Onsager's bound for 24 line charges in a quartic trap

24 classical line charges (or point vortices) move in a plane, each of charge q = 1. A pair at distance r has the energy −qq′ ln r, and the trap gives each particle ρ⁴/4 − 2ρ²/2, where ρ is its distance from the centre. Enclose the lowest energy E₀.

Bounds are rounded outwards (lower ones down, upper ones up). Gaps come from the printed bounds.

Onsager's idea is to smear each charge over a disc of radius a. By Newton's theorem that can only lower the repulsions, and it adds the self-energy q²(1/8 − ½ ln a). The result is a charged fluid, whose energy is convex in its density, so it can't lie below the fluid's equilibrium.

Averaging over the disc takes ρ² to ρ² + (1/2)a² and ρ⁴ to ρ⁴ + 2a²ρ² + (1/3)a⁴. With a = 0.38 (the best in a scan by steps of 0.01), a disc in the well W = ρ⁴/4 − 2.1444ρ²/2 thus has the true trap energy minus 0.075675. In equilibrium Gauss's law puts the charge y = ρW′ = ρ⁴ − 2.1444ρ² within ρ, so the fluid runs from ρ = 1.4644 to R = 2.46721, where y = 24. Its energy ∫ (−y ln ρ + W) dy is the rise of 0.1875ρ⁸ − 1.2509ρ⁶ + 1.72442ρ⁴ between them, less 288 ln R, which is −220.465 with the unrounded edges and coefficients. Correcting 24 trap energies, and removing 24 self-energies of 0.60879, gives E₀ ≥ −233.260. These other radii do worse:
a | coefficient of ρ²/2 | inner edge | outer edge | self-energy | lower bound
0.08 | −2.0064 | 1.416 | 2.45 | 1.3879 | −246.26
0.18 | −2.0324 | 1.426 | 2.453 | 0.9824 | −237.60
0.28 | −2.0784 | 1.442 | 2.459 | 0.7615 | −234.20
0.48 | −2.2304 | 1.493 | 2.478 | 0.492 | −234.02
0.58 | −2.3364 | 1.529 | 2.491 | 0.3974 | −236.13
0.78 | −2.6084 | 1.615 | 2.525 | 0.2492 | −243.84

The best of 300 numerical descents gives −233.260 ≤ E₀ ≤ −232.363. Its particles lie at these ρ:
fluid | crystal | 2a | median distance to the nearest particle
1.46–2.47 | 4 at 1.80, 20 at 2.11–2.24 | 0.76 | 0.61

Overlapping discs account for 9.0% of the gap (uncertified, from unrounded values): 24 pairs within 0.76, the closest at 0.59. The rest is the smeared crystal's energy above the fluid's. Relative to Σq² = 24, the gap is 3.7%.